A Landau-level droplet of seven spin-polarized fermions at L = 57 with V₁ and V₃ repulsion: bounds from smaller clusters

Seven spin-polarized fermions in the plane are restricted to one Landau level, with orbitals of angular momentum 0, 1, 2, … and total angular momentum L = 57, which leaves 4,011 states. A pair of relative angular momentum m (odd) has the energy V_m = 1 at m = 1, 0.25 at m = 3 and 0 beyond. Bound the least interaction energy E.

Bounds are rounded outwards (lower ones down, upper ones up), the certificate's constant down, and the first term of each S(x) up. Gaps come from the printed numbers.

The energy is Σ V_m n_m, where n_m ≥ 0 is the mean number of pairs with that m, so conditions on the n_m bound it from below. The m of the 21 pairs sum to 7/2 times the part of L that isn't in the centre of mass, so Σ m n_m ≤ 7·57/2 = 199.5, a mean m ≤ 19/2. That allows n₅ = 21, so it gives only E ≥ 0.

The guiding-centre structure factor at wave number √x is a mean square. Averaged over directions, that says S(x) = 3.5 exp(x/2) + Σ n_m L_m(x) ≥ 0, with Laguerre's L_m. With the first term rounded up, that optimum has S(0.7) ≈ 4.97 + 21·(−0.573) ≈ −7.1. Imposing it at 19 points up to x = 5 gives 0.17, at n₃ ≈ 0.700, n₅ ≈ 12.67, n₁₇ ≈ 5.46 and n₁₉ ≈ 2.17 (rounded afterwards). The rounded certificate is V_m ≥ 0.4425 − 0.0235 m + 0.744 L_m(0.4) + 0.216 L_m(1) for m = 1, 3, …, 57, so E ≥ 21·0.4425 − 0.0235·199.5 − 0.744·4.28 − 0.216·5.78 ≥ 0.17.

Clusters give another bound. Let e_k(M) be the least energy of k particles with angular momentum M. Any k of the seven have the same energy per pair as the whole, and a mean internal M ≤ 57(k − 1)/6, so the lower convex hull of e_k over all M ≤ 57 bounds that energy. Only M near the mean are listed, but the hull also takes in the others, bounded by diagonalization or by the hull for k − 1.
k = 3, mean M ≤ 19: the bound on e₃(15) is already 0, so there is no gain.
k = 4, mean M ≤ 57/2: for M = 24 to 33, e₄ ≥ 0.2095, 0.2095, 0.0564, 0.0564, 0.0549, 0.0549, 0, 0, 0, 0. The hull rests on M = 26 and 30, so E ≥ (21/6)·[(3/8)·0.0564 + (5/8)·0] ≥ 0.07.

From above, the best single configuration, in the orbitals 0, 7, 8, 9, 10, 11, 12, has n₁, n₃, …, n₁₅ ≈ 1.70, 3.30, 3.90, 2.32, 1.29, 1.16, 1.30, 1.65 and, from all its unrounded n_m, E ≤ 2.53. Diagonalization gives 0.51, 4.08, 4.58, 2.28, 1.23, 1.22, 1.48, 1.55 and E ≤ 1.54.
bound | largest matrix | E ≥ | gap/1.54 | time
pairs | 1 | 0.00 | 100% | –
pairs and S(x) | 1 | 0.17 | 89% | 0.4 s
k = 3 | 48 | 0.00 | 100% | 20 ms
k = 4 | 225 | 0.07 | 95% | 50 ms

For L = 54 to 59, the best of these methods, rerun at each L (reaching k = 5, 5, 4, 4, 4 and 4, with clusters capped at 1,600 states), put E in [0.77, 2.09], [0.70, 2.09], [0.25, 1.76], [0.17, 1.54], [0.09, 1.54], [0.02, 1.54].